Exact dimer ground states of the spin-(2, 2, 1, 1) orthogonal-dimer chain

Each cell n ∈ ℤ has spins aₙ, bₙ, cₙ and dₙ of lengths 2, 2, 1 and 1 (ħ = 1), in that order. With Tₙ = aₙ + bₙ and Uₙ = cₙ + dₙ,

H = D + λV, D = Σₙ [0.5 Tₙ² + 0.5 Uₙ²], V = Σₙ [dₙ·Tₙ₊₁ + cₙ·Tₙ].

Singlets on these dimers have energy 0. Bracket the range −λ₋ ≤ λ ≤ λ₊ in which no state is lower.

Bounds are rounded outwards (lower ones down, upper ones up), but values after ≈ are rounded to the nearest. Percentages come from the printed bounds.

If C is a spin, or a sum of spins, outside a dimer of total spin T, and has length at most ℓ, then −r T²/2 ≤ C·T ≤ ℓ T²/2, with r = 1 for ℓ = ½ and ℓ + 1 otherwise, the triplet being the worst case. H ≥ 0 as long as each dimer's term in D pays for its terms in λV.

For λ > 0, the terms of V, grouped by dimer, obey (dₙ₋₁ + cₙ)·Tₙ ≥ −3 Tₙ²/2, so λ₊ ≥ 1/3. H is also the sum of the translates of

0.5 T₂² + 0.5 U₁² + λ[d₁·T₂ + c₂·T₂],

which on c₁…c₂ first turns negative at |λ| = 0.4153 for total spin 0, 0.5672 for 1, 0.8784 for 2 and 1.1064 for 3 (and no sooner for any other), so λ₊ ≥ 0.415.

Any state with ⟨λV⟩ < 0 wins once |λ| > ⟨D⟩/|⟨V⟩|. Trial states that gained little or nothing are left out. As a product state that repeats every cell, couple b₁ with c₁ to total spin 1, pointing down, so that ⟨b₁·c₁⟩ = −3, ⟨bᶻ₁⟩ = −3/2 and ⟨cᶻ₁⟩ = 1/2; likewise a₂ with d₁, pointing up. Per cell this has ⟨D⟩ = 11/2 and ⟨V⟩ = −9/2, so λ₊ ≤ 11/9 ≈ 1.2222. The best state of a finite run, with singlets elsewhere, gives λ₊ ≤ 1 on a₁…d₁ (total spin 1) and 0.6717 on c₁…d₂ (1). Matrix-product states of bond dimension χ give λ₊ ≤ 1.4744/2.4655 ≤ 0.5981 (χ = 8), 1.4567/2.6015 ≤ 0.56 (χ = 16) and 1.4577/2.6099 ≤ 0.5586 (χ = 32). Sharing each term among its copies in a cluster, equally or optimally, gives these lower bounds on λ₊:

best cluster tried of each length | equal shares | optimized | short of 0.5586 by | time
c₁…c₂ | 0.415 | 0.415 | 26% | 0.03 s
c₁…d₂ | 0.531 | 0.531 | 4.9% | 0.1 s
b₁…d₂ | 0.531 | 0.531 | 4.9% | 3 s

So 0.531 ≤ λ₊ ≤ 0.5586. The lower bound comes from the row c₁…d₂, and the upper from the state with χ = 32, by separate certificates that are not printed.

For λ < 0, the terms of −V, grouped by dimer, obey −(dₙ₋₁ + cₙ)·Tₙ ≥ −2 Tₙ²/2, so λ₋ ≥ 1/2. H is also the sum of the translates of

0.5 T₂² + 0.5 U₁² + λ[d₁·T₂ + c₂·T₂],

which on c₁…c₂ first turns negative at |λ| = 0.6674 for total spin 2, 0.8826 for 3, 1.1078 for 4 and 1.2688 for 5 (and no sooner for any other), so λ₋ ≥ 0.667.

As a product state that repeats every two cells, couple a₁ with b₁ to a singlet, so that ⟨a₁·b₁⟩ = −6; couple d₁ + a₂ (spin 3) with c₁ to total spin 2, pointing up, so that ⟨c₁·d₁⟩ = −4/3, ⟨c₁·a₂⟩ = −8/3, ⟨dᶻ₁⟩ = 8/9, ⟨aᶻ₂⟩ = 16/9 and ⟨cᶻ₁⟩ = −2/3; couple b₂ + c₂ (spin 3) with d₂ to total spin 2, pointing up, so that ⟨b₂·d₂⟩ = −8/3, ⟨c₂·d₂⟩ = −4/3, ⟨bᶻ₂⟩ = 16/9, ⟨cᶻ₂⟩ = 8/9 and ⟨dᶻ₂⟩ = −2/3. Per cell this has ⟨D⟩ = 425/81 and ⟨V⟩ = 290/81, so λ₋ ≤ 85/58 ≈ 1.4655. Finite runs give λ₋ ≤ 1.3861 on a₁…d₁ (total spin 1) and 0.8539 on c₁…d₂ (1). Matrix-product states give λ₋ ≤ 1.4379/1.7977 ≤ 0.7999 (χ = 4), 1.3479/1.7519 ≤ 0.7694 (χ = 8), 1.3251/1.7529 ≤ 0.756 (χ = 16) and 1.3234/1.7612 ≤ 0.7515 (χ = 32). Clusters give these lower bounds on λ₋:

best cluster tried of each length | equal shares | optimized | short of 0.7515 by | time
c₁…c₂ | 0.667 | 0.667 | 11% | 0.04 s
c₁…d₂ | 0.711 | 0.711 | 5.4% | 0.1 s
b₁…d₂ | 0.711 | 0.711 | 5.4% | 2 s

So 0.711 ≤ λ₋ ≤ 0.7515. The lower bound comes from the row c₁…d₂, and the upper from the state with χ = 32, by separate certificates that are not printed.